A one-dimensional cluster A₂BC with contact forces

The real line holds two bosons A of mass 5, one particle B of mass 5 and one particle C of mass 9. H = Σpᵢ²/2mᵢ + Σgᵢⱼδ(xᵢ − xⱼ) over six pairs (ħ = 1), where g(AA) = −3, g(AB) = −1, g(AC) = 0 and g(BC) = −2. Is A₂BC stable, and where is the bottom E of its spectrum?

Decimal bounds, including those on the margin of stability, are rounded outwards (lower ones down, upper ones up). Percentages come from the printed bounds.

A pair of reduced mass μ has the cusp exp(−κ|x|), with κ = −μg: κ(AA) = 3 × 5/2 = 15/2, κ(AB) = 1 × 5/2 = 5/2, κ(AC) = 0 × 45/14 = 0 and κ(BC) = 2 × 45/14 = 45/7. So A₂ is bound at −½ × 15/2 × 3 = −45/4, AB is bound at −½ × 5/2 × 1 = −5/4 and BC is bound at −½ × 45/7 × 2 = −45/7.

Hall–Post: the internal kinetic energy is the sum of the pairs' relative ones with weights (mᵢ + mⱼ)/24, and each weight divides that pair's energy. That gives E ≥ −(45/4)/(5/12) − 2 × (5/4)/(5/12) − (45/7)/(7/12) = −2157/49 ≥ −44.0205.

Barta: E is at least the least Hψ/ψ of any positive ψ. The product ψ of the six cusps cancels every δ, and decays in each gap at the rate a = Σκ of the pairs spanning it. With vᵢ = −∂ᵢ ln ψ/mᵢ, the six orderings up to reflection have
ordering | a | v | Hψ/ψ = −Σ½mv² | probability
AABC | 10, 5, 45/7 | −2, 1, −2/7, 5/7 | −10 − 5/2 − 10/49 − 225/98 = −15 | 2/5
AACB | 10, 5, 80/7 | −2, 1, −5/7, 16/7 | −10 − 5/2 − 225/98 − 640/49 = −195/7 | 9/40
ABAC | 10, 115/7, 45/7 | −2, −9/7, 2, 5/7 | −10 − 405/98 − 10 − 225/98 = −185/7 | 14/115
ABCA | 10, 115/7, 10 | −2, −9/7, 5/7, 2 | −10 − 405/98 − 225/98 − 10 = −185/7 | 9/115
ACAB | 10, 115/7, 80/7 | −2, −5/7, 1, 16/7 | −10 − 225/98 − 5/2 − 640/49 = −195/7 | 63/920
BAAC | 80/7, 115/7, 45/7 | −16/7, −1, 2, 5/7 | −640/49 − 5/2 − 10 − 225/98 = −195/7 | 49/460
The least value, in AACB, ACAB and BAAC, proves E ≥ −195/7 ≥ −27.8572. The probabilities go as 1/Πa, and averaging gives E ≤ −157/7 ≤ −22.4285.

The v need not be a gradient. Squaring ∂ᵢ + mᵢvᵢ proves E ≥ −max Σ½mv² whenever the separation speeds of two neighbours, before and after their exchange, add up to at least −2g: 6 for AA, 2 for AB, 0 for AC and 4 for BC. The optimum rounds to this, with v reversed and negated in mirror images.
ordering | v | Σ½mv²
AABC | −2.51, 0.49, −0.27, 1.26 | 23.67695
AACB | −2.06, 0.94, −0.49, 1.98 | 23.69945
ABAC | −2.1, −0.99, 1.77, 0.73 | 23.70555
ABCA | −1.92, −1.24, 0.76, 1.8 | 23.7592
ACAB | −1.88, −0.61, 0.82, 2.14 | 23.64045
BAAC | −1.98, −1.09, 1.91, 0.64 | 23.7347
In AACB, for instance, AA has 2 × 3 = 6, AC has −1.43 + 1.43 = 0 with ACAB and CB has 2.47 + 1.53 = 4 with AABC. Hence E ≥ −23.7592.

For an upper bound, let the rate in a gap depend freely on the two groups that it separates: a = 10.7 for A–ABC, 10.7 for B–A₂C, 8.3 for C–A₂B, 7.1 for A₂–BC and 16.5 for AB–AC.
ordering | probability, rounded to sum to 1 | v | Σ½mv² | contacts Σga
AABC | 0.3027 | −2.14, 0.72, −0.24, 83/90 | 16.72 | −32.1 − 7.1 − 16.6 = −55.8
AACB | 0.2348 | −2.14, 0.72, −0.4, 2.14 | 24.91 | −32.1 − 21.4 = −53.5
ABAC | 0.1303 | −2.14, −1.16, 1.64, 83/90 | 25.36 | −10.7 − 16.5 = −27.2
ABCA | 0.1010 | −2.14, −1.16, 29/45, 2.14 | 28.13 | −10.7 − 33 = −43.7
ACAB | 0.1010 | −2.14, −29/45, 1.16, 2.14 | 28.13 | −10.7
BAAC | 0.1302 | −2.14, −1.16, 1.64, 83/90 | 25.36 | −10.7 − 49.5 = −60.2
The unrounded entries give E ≤ −23.1292, and sums of 3, 8 and 24 such functions, with identical particles told apart and then symmetrized, give −23.2379, −23.3151 and −23.3496 (1.6 s).

Against E ≤ −23.3496, relative gaps are 89% for Hall–Post, 19% for Barta and 1.5% for the unrounded v, whose bound is −23.7014 (20 ms). Uncertified, the optimum's multipliers (and the trial state) give probability 0.227 (0.272) to AABC, 0.261 (0.239) to AACB and 0.158 (0.141) to BAAC, the trial state's three likeliest orderings, while ⟨δ⟩ is 7.94 (7.90) for AA, 4.89 (4.70) for AB, 3.33 (3.69) for AC and 6.89 (6.80) for BC.

The same bound on the fragments gives thresholds of −495/28 for A₂ + BC, at least −16.0987 for C + A₂B, at least −11.2501 for B + A₂C, at least −8.1153 for A + ABC and −5/4 for AB + AC. So A₂BC is stable, by at least 5.6710 and at most 6.0229, against A₂ + BC.